A two-dimensional donor in a disc with a magnetic field and a flux line: Temple and Lehmann bounds

In effective atomic units, H = ½(−i∇ + A)² − 1/r acts in the 2D continuum region r < 1.5, with ψ = 0 at r = 1.5. The vector potential A_φ = ½r + 0.25/r describes a uniform field B = 1 and a line of 0.25 flux quanta at the centre. States go as e^(imφ). The wave function is regular at r = 0. Enclose E, the second level with m = 0. Levels are counted within that sector.

Bounds, including intermediate ones, are rounded outwards (lower ones down, upper ones up). Gaps and percentages come from the printed numbers.

If E < ρ ≤ E₃, the third level, then (H − E)(H − ρ) ≥ 0. That gives Temple's E ≥ ⟨H⟩ − variance/(ρ − ⟨H⟩) whenever ⟨H⟩ < ρ. Here ½(m/r + A_φ)² = 0.03125/r² + 0.125 + 0.125r², so the kinetic energy has angular momentum 1/4. The terms 0.125 + 0.125r² are at least 0.125. Removing the wall at r = 1.5 lowers every level, to the Coulomb level n = 1/4 + 5/2 = 11/4, so E₃ ≥ −1²/(2·2.75²) + 0.125 ≥ 0.05888. A share 0.22 of the kinetic energy holds −1/r above its level n = 3/4, −(8/9)/0.22. The other 0.78 sees the empty cavity, whose third level exceeds 18.16, so E₃ ≥ 0.78·18.16 − (8/9)/0.22 + 0.125 ≥ 10.24. The tangent 1/r ≤ (1/32)/r² + 8 turns the empty cavity's Bessel order 1/4 into 0. That function's third positive zero exceeds 8.653, so E₃ ≥ 8.653²/4.5 − 8 + 0.125 ≥ 8.763. Rounding down, take ρ = 10.

Put r = 1.5x and write the radial function as r^(1/4) f(x). On 0 < x < 1,
  Hf = [−64x f″ − 96f′ − (192 − 36x − 81x³)f]/(288x).
The measure is x^(3/2) dx, and f needs f(1) = 0. The first four basis functions are
  f₁ = 1 − x,  Hf₁ = −(1/3)/x + 19/24 − (1/8)x + (9/32)x² − (9/32)x³
  f₂ = x − x²,  Hf₂ = −(1/3)/x + 4/9 + (19/24)x − (1/8)x² + (9/32)x³ − (9/32)x⁴
  f₃ = x² − x³,  Hf₃ = −10/9 + (5/3)x + (19/24)x² − (1/8)x³ + (9/32)x⁴ − (9/32)x⁵
  f₄ = x³ − x⁴,  Hf₄ = −(7/3)x + (10/3)x² + (19/24)x³ − (1/8)x⁴ + (9/32)x⁵ − (9/32)x⁶
i, j | ⟨fᵢ, fⱼ⟩ | ⟨fᵢ, Hfⱼ⟩ | ⟨Hfᵢ, Hfⱼ⟩
1, 1 | 16/315 | −257/90090 | 1414471/13366080
1, 2 | 16/693 | 2491/270270 | ≈0.139926804
2, 2 | 16/1287 | 55/2754 | 11288969/54774720
1, 3 | 16/1287 | 31/3570 | 43799377/492972480
2, 3 | 16/2145 | 4531391/261891630 | ≈0.168278915
3, 3 | 16/3315 | 4365373/261891630 | ≈0.206834305
1, 4 | 16/2145 | 87811/12471030 | ≈0.0810739386
2, 4 | 16/3315 | 1213951/87297210 | ≈0.167231304
3, 4 | 16/4845 | 9683573/669278610 | ≈0.227795578
4, 4 | 16/6783 | 4060633/304217550 | ≈0.266256579

The 2×2 secular equation ε² − 5.62279ε − 1.44211 ≈ 0 has roots −0.24573 and 5.8686 (rounded up), so E ≤ 5.8686. Lehmann's vector, which maximizes the Temple bound, is near
  f = 3f₁ − 7f₂ = 3 − 10x + 7x²,
  Hf = (4/3)/x − 53/72 − (71/12)x + (55/32)x² − (45/16)x³ + (63/32)x⁴,
with ⟨H⟩ = 487429/83232 ≈ 5.856 and variance 19.26. Subtracting 19.26/4.144 ≈ 4.648 gives E ≥ 1.20.
The 3×3 secular equation ε³ − 23.3791ε² + 96.9447ε + 26.2352 ≈ 0 has roots −0.25479, 5.7611 and 17.873 (rounded up), so E ≤ 5.7611. Lehmann's vector is near
  f = 4f₁ − 10f₂ + f₃ = 4 − 14x + 11x² − x³,
  Hf = 2/x − 43/18 − (27/4)x + (19/6)x² − (65/16)x³ + (99/32)x⁴ − (9/32)x⁵,
with ⟨H⟩ ≈ 5.820 and variance 18.954. Subtracting 18.954/4.18 ≈ 4.534 gives E ≥ 1.28.
The 4×4 secular equation ε⁴ − 61.5202ε³ + 980.366ε² − 3534.94ε − 965.643 ≈ 0 has roots −0.25486, 5.5309, 17.836 and 38.410 (rounded up), so E ≤ 5.5309. Lehmann's vector is near
  f = f₁ − f₂ − 5f₃ + 4f₄ = 1 − 2x − 4x² + 9x³ − 4x⁴,
  Hf = 425/72 − (223/12)x + (313/32)x² + (155/48)x³ − (13/8)x⁴ + (81/32)x⁵ − (9/8)x⁶,
with ⟨H⟩ ≈ 5.5462 and variance 0.29242. Subtracting 0.29242/4.4538 ≈ 0.0657 gives E ≥ 5.4805.

More polynomials close the gap, which is given relative to Δ = E₃ − E ≈ 10.2:
functions | Ritz upper | Temple with Ritz's vector | Lehmann lower | gap/Δ | seconds
2 | 5.9 | 1.2 | 1.2 | 0.46 | 0.002
3 | 5.8 | 0.7 | 1.2 | 0.45 | 0.004
4 | 5.531 | 5.404 | 5.486 | 0.0044 | 0.004
5 | 5.528 | 5.461 | 5.508 | 0.0020 | 0.007
7 | 5.526491 | 5.526325 | 5.526448 | 4.2e-6 | 0.009
9 | 5.526489385 | 5.526489263 | 5.526489358 | 2.6e-9 | 0.01

The lower bound that each floor gives, with four functions (the last is min Hψ/ψ for a polynomial with two nodes):
floor | ρ | Lehmann
free atom | 0.05888 | no bound
shared kinetic energy | 10.24 | 5.4891
inverse-square tangent | 8.763 | 5.4650
local energy | 15.6 | 5.5187
At ρ = 10, raising the lower bound from 5.486 to 5.526489358 closes 90% of the 4-function gap.

Local-energy bounds on the lowest level at five values of m:
m | lower | upper
1 | 3.250 | 3.251
0 | −0.255 | −0.254
−1 | 0.863 | 0.864
−2 | 3.183 | 3.184
−3 | 5.873 | 5.874
So E lies above the lowest levels of m = 1, 0, −1 and −2, and below every level of m = −3.